Temple's bound for an excited level of H₇⁶⁺ as a piece of the face-centred cubic lattice

Nuclei 1–7, each of charge 1, are fixed at (0,0,1), (0,1,0), (0,1,2), (1,1,1), (2,1,0), (2,1,2) and (2,2,1), in units of 4/√2. An electron in ℝ³, at distances r₁, …, r₇ from them, has H = −½Δ − 1/r₁ − … − 1/r₇ in atomic units. We enclose the lowest level E that transforms like x under C₂h, about the centroid, from a trial function's mean ⟨H⟩ and variance σ².

Bounds are rounded outwards (lower ones down, upper ones up), and gaps come from the printed numbers. Each basis's ⟨H⟩ and Eckart's numerator are rounded up, and ρ and Eckart's denominator down.

The point group C₂h makes the sites within {1,7} and {2,3,5,6} equivalent. The distances, which the sums use unrounded, are
site | to 1 | to 2 | to 3 | to 4 | to 5 | to 6 | to 7 | others' charge/distance, summed
1 | 0 | 4 | 4 | 4 | 6.93 | 6.93 | 8 | 1.16
2 | 4 | 0 | 5.66 | 4 | 5.66 | 8 | 6.93 | 1.12
4 | 4 | 4 | 4 | 0 | 4 | 4 | 4 | 1.50

All trial functions below have E's symmetry. If ρ is at most the next level of that symmetry, then ⟨(H−E)(H−ρ)⟩ ≥ 0, so E ≥ ⟨H⟩ − σ²/(ρ − ⟨H⟩) once ⟨H⟩ < ρ. Birman–Schwinger with N Sturmian shells on each of the 7 sites and a bounded tail certifies these floors under the first three such levels:
N | lowest | second | third | time
2 | −4.51 | −4.50 | −3.15 | 40 ms
4 | −2.44 | −2.43 | −1.77 | 40 ms
6 | −1.93 | −1.84 | −1.46 | 0.1 s
8 | −1.81 | −1.67 | −1.39 | 0.3 s
12 | −1.78 | −1.61 | −1.37 | 2.9 s
13 | −1.772 | −1.606 | −1.364 | 5.2 s
So take ρ = −1.61.

As a first trial function u, add up
e^(−0.08rᵢ²) + 10e^(−0.4rᵢ²) + 8e^(−2.5rᵢ²) for i = 1, and its negative for i = 7;
e^(−0.08rᵢ²) + 5e^(−0.4rᵢ²) + 4e^(−2.5rᵢ²) for i = 2,3, and its negative for i = 5,6.
With T = −½Δ and V = T − H, normalized u has ⟨T⟩ = 0.4539, ⟨V⟩ = 2.1348, ‖Tu‖² = 0.794, 2⟨Tu,Vu⟩ = 3.120 and ⟨V²⟩ = 5.424. So ⟨H⟩ is in [−1.6810, −1.6809] and σ² = ‖Hu‖² − ⟨H⟩² ≈ 0.794 − 3.120 + 5.424 − 2.826, from unrounded integrals, is at most 0.273, which gives E ≥ −1.6810 − 0.273/0.0709 ≥ −5.54.

Now give each site Gaussians with exponents 0.008×2.5ʲ, j = 0–32 for s, 0–16 for p, 0–7 for d and 2–5 for f, and keep their combinations of that symmetry; the interval integrals take 41 s. Temple uses the Ritz vector, and Lehmann's bound is Temple's maximized over the basis, which grows in j or in angular momentum, whichever gives the smaller σ². The split is the percentage of σ² within 0.12 of a site, from 0.12 to 1.2, and beyond 1.2 (uncertified).
basis | size | ⟨H⟩ | σ² ≤ | split | Temple | Lehmann | its gap/(−E)
s, j≤4 | 10 | −1.650 | 0.263 | 31/49/20 | −8.23 | −7.97 | 358%
sp, j≤4 | 45 | −1.728 | 0.174 | 37/53/10 | −3.21 | −2.82 | 62%
sp, j≤7 | 72 | −1.760 | 0.139 | 84/14/2 | −2.69 | −2.38 | 35%
sp, j≤11 | 108 | −1.762 | 0.0305 | 91/2/7 | −1.97 | −1.94 | 10%
sp, j≤16 | 153 | −1.7622 | 0.00548 | 54/8/38 | −1.799 | −1.795 | 1.9%
sp, j≤21 | 163 | −1.7622 | 0.00296 | 14/15/71 | −1.782 | −1.778 | 0.90%
spd, j≤21 | 227 | −1.76348 | 0.000738 | 43/8/49 | −1.7683 | −1.7676 | 0.23%
spdf, j≤21 | 287 | −1.76364 | 0.000313 | 95/1/4 | −1.7657 | −1.7656 | 0.11%
spdf, j≤26 | 297 | −1.763642 | 4.69×10⁻⁵ | 68/9/23 | −1.76395 | −1.76391 | 0.015%
spdf, j≤32 | 309 | −1.7636425 | 1.97×10⁻⁵ | 23/21/56 | −1.763771 | −1.763730 | 0.0050%
In the last row Temple's bound is 1.97×10⁻⁵/0.154 ≈ 0.00013 under ⟨H⟩, and beats the Sturmian floor −1.772.

Raising the top exponent from 1.8×10⁶ to 1.8×10⁸ divides σ² by 6.7 and lifts Temple's bound by 0.0018, while the unrounded ⟨H⟩ moves by less than 10⁻⁹. A missing cusp costs variance in proportion to (charge × ψ)² at the site. The best ψ has |ψ| = 0.26 at {1,7}, |ψ| = 0.14 at {2,3,5,6} and |ψ| < 0.0001 at {4}, which, counting every site, predicts shares of 63%, 37% and <1%; within 0.12 of the sites, the row spdf, j≤21 has 63%, 37% and <1%.

Leaving out some of the 309 functions moves the two unrounded bounds as follows:
left out | ⟨H⟩ rises by | Lehmann falls by
j>11 | 5.5×10⁻⁶ | 0.15
exponents up to 0.02 | 7.6×10⁻⁸ | 1.1×10⁻⁶
p | 0.0027 | 0.041
d | 0.00020 | 0.0031
f | 0.00016 | 0.0020
those on {1,7} | 0.027 | 0.030
those on {2,3,5,6} | 0.021 | 0.017
those on {4} | 0.00089 | 0.012

The second level's floor from N = 6, −1.84, is under E itself and can't serve as ρ. With ρ = −1.67 from N = 8, Temple's last gap would be 0.00021 in place of 0.00013. Lehmann's method with two levels under ρ = −1.37 gives E ≥ −1.763677. Its floor for the second level of this symmetry, with the second Ritz value, puts that level in [−1.591546, −1.591471], which is [0.17209, 0.17221] above E. By Eckart's inequality, at most (⟨H⟩ − E)/(ρ − E) ≤ 3.5×10⁻⁵/0.153 ≤ 0.00023 of the last Ritz vector's squared norm lies outside the true state. Altogether −1.763677 ≤ E ≤ −1.7636425.